Local energies of the spin-(1, ½) XXZ chain with a field along z

Each cell n ∈ ℤ has spins aₙ and bₙ of lengths 1 and ½ (ħ = 1), and

H = Σₙ [aˣₙbˣₙ + aʸₙbʸₙ + bˣₙaˣₙ₊₁ + bʸₙaʸₙ₊₁ + 2 (aᶻₙbᶻₙ + bᶻₙaᶻₙ₊₁) − 0.5 (aᶻₙ + bᶻₙ)].

Bound the ground-state energy per cell, e, by Barta's inequality with Jastrow functions.

Bounds are rounded outwards (lower ones down, upper ones and ⟨H⟩ up). Gaps come from the printed bounds.

Turning every aₙ by π about z leaves no positive off-diagonal element. The ground state is then nonnegative, so for any ψ > 0, e is an average of the local energy Hψ/ψ per cell over configurations, and at least its minimum. For spins of length s and z component m, put ψ = φ Π √binomial(2s, s + m). A step from m to m ± 1 then contributes s ∓ m in place of a square root. A pattern lists the sites in the order a₁, b₁, a₂, … and repeats. In patterns, +, 0 and − are m = 1, 0 and −1.

For φ = 1 the local energy is 1.25 on +↑, −4.25 on +↓, −1.25 on 0↑, −0.75 on 0↓, −3.75 on −↑ and −2.5 on +↓0↓, and a search of all patterns finds nothing lower than −4.25.

For φ = Πₙ u^(bᶻₙ) v^((aᶻₙ)²), lowering aᶻₙ and raising bᶻₙ multiplies φ by u v^(−2aᶻₙ + 1); lowering bᶻₙ and raising aᶻₙ₊₁, by u⁻¹ v^(2aᶻₙ₊₁ + 1) (with the values before the move).

pattern | local energy | at u = 4/5, v = 2
+↑ | 1.25 | 1.2500
+↓ | −2.25 − 2uv⁻¹ | −3.0500
0↑ | −0.25 − u⁻¹v | −2.7500
0↓ | 0.25 − uv | −1.3500
−↑ | −1.75 − 2u⁻¹v⁻¹ | −3.0000
0↑−↑ | −1 − u⁻¹v⁻¹ − 0.5u⁻¹v | −2.8750

Each piece of the local energy depends on at most two consecutive spins, so a configuration is a path through overlapping words, and the lowest is a cycle. The table shows a few, including the lowest from a search of them all, the pattern +↓, so e ≥ −3.05.

For φ = Πₙ u^(bᶻₙ) v^(2 (aᶻₙbᶻₙ + bᶻₙaᶻₙ₊₁)), lowering aᶻₙ and raising bᶻₙ multiplies φ by u v^(−2bᶻₙ₋₁ + 2aᶻₙ + 2aᶻₙ₊₁ − 1); lowering bᶻₙ and raising aᶻₙ₊₁, by u⁻¹ v^(−2aᶻₙ − 2aᶻₙ₊₁ + 2bᶻₙ₊₁ − 1).

pattern | local energy | at u = 3/5, v = 7/10
+↑ | 1.25 | 1.2500
+↓ | −2.25 − 2uv⁴ | −2.5381
0↑ | −0.25 − u⁻¹ | −1.9167
0↓ | 0.25 − u | −0.3500
−↑ | −1.75 − 2u⁻¹v⁴ | −2.55033
+↑0↓ | −0.25 − 0.25u⁻¹v⁻⁴ − 0.75u | −2.4354
+↑0↓0↑+↓ | −0.25 − 0.25(u⁻¹v⁻⁴ + uv⁻²) − 0.5uv² | −2.4385

With words of four spins, the search finds no cycle below the pattern −↑, so e ≥ −2.5504.

For φ = Πₙ u^(bᶻₙ) v^((aᶻₙ)²) w^(2 (aᶻₙbᶻₙ + bᶻₙaᶻₙ₊₁)) t^(aᶻₙaᶻₙ₊₁), lowering aᶻₙ and raising bᶻₙ multiplies φ by u v^(−2aᶻₙ + 1) w^(−2bᶻₙ₋₁ + 2aᶻₙ + 2aᶻₙ₊₁ − 1) t^(−aᶻₙ₋₁ − aᶻₙ₊₁); lowering bᶻₙ and raising aᶻₙ₊₁, by u⁻¹ v^(2aᶻₙ₊₁ + 1) w^(−2aᶻₙ − 2aᶻₙ₊₁ + 2bᶻₙ₊₁ − 1) t^(aᶻₙ + aᶻₙ₊₂).

pattern | local energy | at u = 10/17, v = 23/18, w = 17/21, t = 11/9
+↑ | 1.25 | 1.2500
+↓ | −2.25 − 2uv⁻¹w⁴t⁻² | −2.5147
0↑ | −0.25 − u⁻¹v | −2.4222
0↓ | 0.25 − uv | −0.5016
−↑ | −1.75 − 2u⁻¹v⁻¹w⁴t⁻² | −2.5150
+↑0↓ | −0.25 − 0.25(u⁻¹vw⁻⁴t² + uvt⁻²) − 0.5uv⁻¹ | −2.4949
+↑0↓+↓0↑ | −0.25 − 0.25(u⁻¹vw⁻⁴t² + uvt⁻²) − 0.5uv⁻¹w² | −2.4156

With words of five spins, the search finds no cycle below the pattern −↑, so e ≥ −2.5150.

A matrix-product state of bond dimension 16 gives e ≤ −2.496024. Each row below optimizes one factor for every product of z components of its type, but for the conserved total, whose factor affects only ⟨H⟩ and is tuned for that. Distances count places in the order above. The factors printed above were simplified, so a row of the same type can do better. A gap is the distance to −2.496024 as a fraction of |e| ≈ 2.496024.

products | factors | e ≥ | gap | some lowest patterns | ⟨H⟩ in ψ | time without ⟨H⟩
one site | 2 | −2.983 | 20% | +↓, 0↑, −↑ | −0.923 | 0.01 s
pairs, distance ≤ 1 | 4 | −2.525 | 1.2% | +↓, −↑, +↑0↓ | −2.131 | 0.03 s
pairs, distance ≤ 2 | 6 | −2.511 | 0.60% | +↓, −↑, +↑0↓ | −1.987 | 0.02 s
pairs, distance ≤ 3 | 8 | −2.509 | 0.52% | +↓, −↑, +↑0↓+↓0↑ | −2.105 | 0.03 s
pairs, distance ≤ 4 | 10 | −2.507 | 0.44% | +↓, −↑, +↑0↓+↓ | −2.103 | 0.2 s
degree ≤ 4, distance ≤ 1 | 6 | −2.519 | 0.92% | +↓, −↑, +↑−↓ | −2.109 | 0.01 s
degree ≤ 4, distance ≤ 2 | 16 | −2.510 | 0.56% | +↓, 0↑, +↑0↓ | −2.320 | 0.1 s

So local energies and that state give −2.507 ≤ e ≤ −2.496024. The lower bound comes from the optimized factors of the row “pairs, distance ≤ 4”, by a separate certificate that is not printed. For comparison, locally translation-invariant density matrices on seven spins give e ≥ −2.496091 (1 s), a gap of 0.000067, which is 164 times narrower than the 0.010976 of local energies. Altogether, with those density matrices, −2.496091 ≤ e ≤ −2.496024.